Casimir inequalities for the spin-(½, 3/2) Heisenberg sawtooth chain

Each cell n ∈ ℤ has spins aₙ and bₙ of lengths ½ and 3/2 (ħ = 1), and

H = Σₙ [aₙ·bₙ + bₙ·aₙ₊₁ − aₙ·aₙ₊₁].

Bound the ground-state energy per cell, e, in exact rationals by adding angular momenta.

Bounds and percentage ranges are rounded outwards (lower ends down, upper ends up), but a fraction's decimal after ≈ is rounded to the nearest. The gap and percentages come from the printed bounds.

Averaged over n, let x = ⟨aₙ·bₙ + bₙ·aₙ₊₁⟩/2 and y = ⟨aₙ·aₙ₊₁⟩, so that e = 2x − y. A block here is two groups of spins, with one coupling inside each and one between them. The pairs in a group of total length A add up to [A(A + 1) − Σs(s + 1)]/2, and groups of lengths A ≥ B have a scalar product in [−B(A + 1), AB]. A block's lowest level, averaged over its images under the lattice's symmetries, is a linear inequality on the means, and a linear program combines these.

Single bonds give x ≥ −5/4 and y ≤ 1/4, so e ≥ −5/2 − 1/4 = −11/4 = −2.75.

Blocks of three spins:
- a₂·(b₁ + b₂) ≥ −½×(3 + 1), so x ≥ −1 (the last optimum had −5/4).
Then e = 2x − y ≥ −2 − 1/4 = −9/4 = −2.25. An optimal point is x = −1, y = 1/4. Such blocks of four, five or six gain nothing in x and y alone.

All two-group blocks of up to six among seven consecutive spins (ordered a₁, b₁, a₂, …), with 9 unknowns, stay at −9/4.

From above, take products of blocks in which two groups at full length are coupled to their least total spin. The projection theorem gives the moments, and a bond between blocks has their product. Periods of 1, 2, 3 and 4 cells were searched.
- Single spins, repeated every cell: point a₁ up and b₁ down. Then x = −3/4 and y = 1/4, so e ≤ −7/4 = −1.75.
- Pairs: nothing lower was found.
- Up to five spins, repeated every three cells: couple b₁ + b₂ + b₃ (spin 9/2) with a₂ + a₃ (spin 1) to total spin 7/2, pointing down, so that, for example, ⟨b₁·a₂⟩ = −11/12, ⟨bᶻ₁⟩ = −77/54 and ⟨aᶻ₂⟩ = 7/18; point a₁ up. Then x = (−2×77/108 − 4×11/12)/6 = −275/324 and y = (2×7/36 + 1/4)/3 = 23/108, so e ≤ −619/324 ≈ −1.9105.

Numerically, locally translation-invariant density matrices on 8 spins certify e ≥ −2.1763 (1 s for the best cluster tried), and a matrix-product state of bond dimension 32 certifies e ≤ −2.1724 (0.6 s). The gap between the rational bounds −9/4 and −619/324 is 0.340, about 16% of |e| ≈ 2.1724. By the numerical bounds, the rational lower bound's own error is 21 to 23% of that gap.

The matrix-product state has x = −0.980 and y = 0.212 (uncertified). Its excess over −9/4 is the sum of each inequality's slack times its multiplier:

inequality | slack | multiplier | product
x ≥ −1 | 0.020 | 2 | 0.040
y ≤ 1/4 | 0.038 | 1 | 0.038

These products, from the rounded means, add up to 0.078.